How much charge puts LiH³⁺'s 3dδ level at −8/9?

An electron in ℝ³ has H = −½Δ − λ(3/r_A + 1/r_B) in atomic units, with A and B fixed 1.5 apart. 3dδ is the lowest level with axial angular momentum 2. We enclose the coupling λ at which its energy is −8/9.

Bounds are rounded outwards (lower ones down, upper ones up), and the denominator ⟨P·WP⟩ is rounded down. Gaps come from the printed bounds.

Put ξ = (r_A+r_B)/1.5, η = (r_B−r_A)/1.5 and ψ = (x+iy)²e^(−ξ)P(ξ,η), with AB along z. Times 2r_Ar_B, the equation becomes LP = λWP, with W = 6ξ + 3η ≥ 3 and
LP = −(ξ²−1)(P_ξξ − 2P_ξ) − 6ξ(P_ξ − P) − (1−η²)(P_ηη − P) + 6ηP_η.
L is symmetric for the weight [(ξ²−1)(1−η²)]²e^(−2ξ), under which ξ and η are independent, with ⟨ξ⟩ = 77/26, ⟨ξ²⟩ = 257/26, ⟨ξ³⟩ = 1927/52, ⟨ξ⁴⟩ = 2017/13, ⟨η²⟩ = 1/7, ⟨η⁴⟩ = 1/21, ⟨η⁶⟩ = 5/231 and ⟨η⁸⟩ = 5/429.

λ is the lowest eigenvalue of this problem, and Temple's bound needs a floor ρ under the second. The values of 1/λ are the eigenvalues of the attraction relative to −½Δ + 8/9. For one charge Z they are (3/4)Z times 1/3 (once), 1/4, 1/5, …, from hydrogen's levels at m = 2. By Weyl's inequality, the sum's second is at most A's second plus B's first. So 1/λ₂ ≤ (9/4)(1/4) + (3/4)(1/3), and ρ = 16/13 will do. Adding the two top ones already gives λ ≥ 1.

L acts as
L(1) = 1 + 6ξ − η²,
L(η) = 7η + 6ξη − η³,
L(η²) = −2 + 15η² + 6ξη² − η⁴,
L(ξ) = −2 − 5ξ + 8ξ² − ξη²,
so P = 30 + ξ + 16η + 5η² has LP = 18 + 175ξ + 112η + 8ξ² + 96ξη + 45η² + 29ξη² − 16η³ − 5η⁴ and WP = 180ξ + 90η + 6ξ² + 99ξη + 48η² + 30ξη² + 15η³.
Then ⟨P·LP⟩/⟨P·WP⟩ ≈ 22516.85/21765.28, the mean, is between 1.03453 and 1.03454, so λ ≤ 1.03454. The residual f = LP − 1.03WP is
18 − 10.4ξ + 19.3η + 1.82ξ² − 5.97ξη − 4.44η² − 1.9ξη² − 31.45η³ − 5η⁴.
Averaged over η, f² is about 311.60 − 379.85ξ + 181.41ξ² − 38.844ξ³ + 3.3124ξ⁴, and its exact coefficients give ⟨f²⟩ ≤ 54.4. The variance is at most ⟨f²/W⟩/⟨P·WP⟩, and W ≥ 3 puts that under 54.4/(3×21765.28) ≤ 0.000834. Temple's bound, mean − variance/(ρ − mean), is λ ≥ 1.03453 − 0.000834/(16/13 − 1.03454) ≥ 1.0302.

Goerisch's device recovers what W ≥ 3 wastes: for any polynomial w, ⟨f²/W⟩ ≤ 2⟨fw⟩ − ⟨Ww²⟩ + ⟨(f−Ww)²⟩/3. From 18.2 at w = 0, the best w of degrees (0,1) in ξ and η gives 8.37 (λ ≥ 1.03257), (1,2) gives 5.49 (λ ≥ 1.03324), (1,4) gives 4.17 (λ ≥ 1.03355), (2,6) gives 2.84 (λ ≥ 1.03386) and (4,8) gives 2.47 (λ ≥ 1.03395).

At w = 0, dropping any term but the 30 from 30 + ξ + 16η + 5η² leaves [0.89, 1.05] without 16η, [1.017, 1.036] without 5η² and [1.0298, 1.0347] without ξ.

Lehmann's method maximizes Temple's bound over all P of given degrees in ξ and η, still with ρ = 16/13. The small w has the same degrees as P, and the large w, which the gap refers to, one more in ξ and two more in η. Each row raises whichever degree turns out to help more.
degrees | λ ≥ (small w) | λ ≥ (large w) | λ ≤ | gap/λ | time
(0,0) | 0.894 | 1.014 | 1.049 | 3.4% | 2 ms
(0,1) | 1.0184 | 1.0308 | 1.0354 | 0.44% | 3 ms
(0,2) | 1.0301 | 1.0332 | 1.0347 | 0.15% | 4 ms
(1,2) | 1.03341 | 1.03405 | 1.03435 | 0.029% | 10 ms
(2,2) | 1.03378 | 1.03417 | 1.03433 | 0.015% | 20 ms
(2,3) | 1.034212 | 1.034272 | 1.034313 | 0.0040% | 70 ms
(3,3) | 1.034278 | 1.034298 | 1.034310 | 0.0012% | 0.1 s
(4,3) | 1.0342931 | 1.0343046 | 1.0343095 | 0.00047% | 0.1 s
(4,4) | 1.0343039 | 1.0343068 | 1.0343093 | 0.00024% | 0.2 s

By scaling, charges 3 and 1 at the distance 1.5λ have the energy (−8/9)/λ². By the virial theorem, distance times energy falls as they part, so LiH³⁺ at 1.5 has 3dδ above (−8/9)/1.034306 ≥ −0.8595.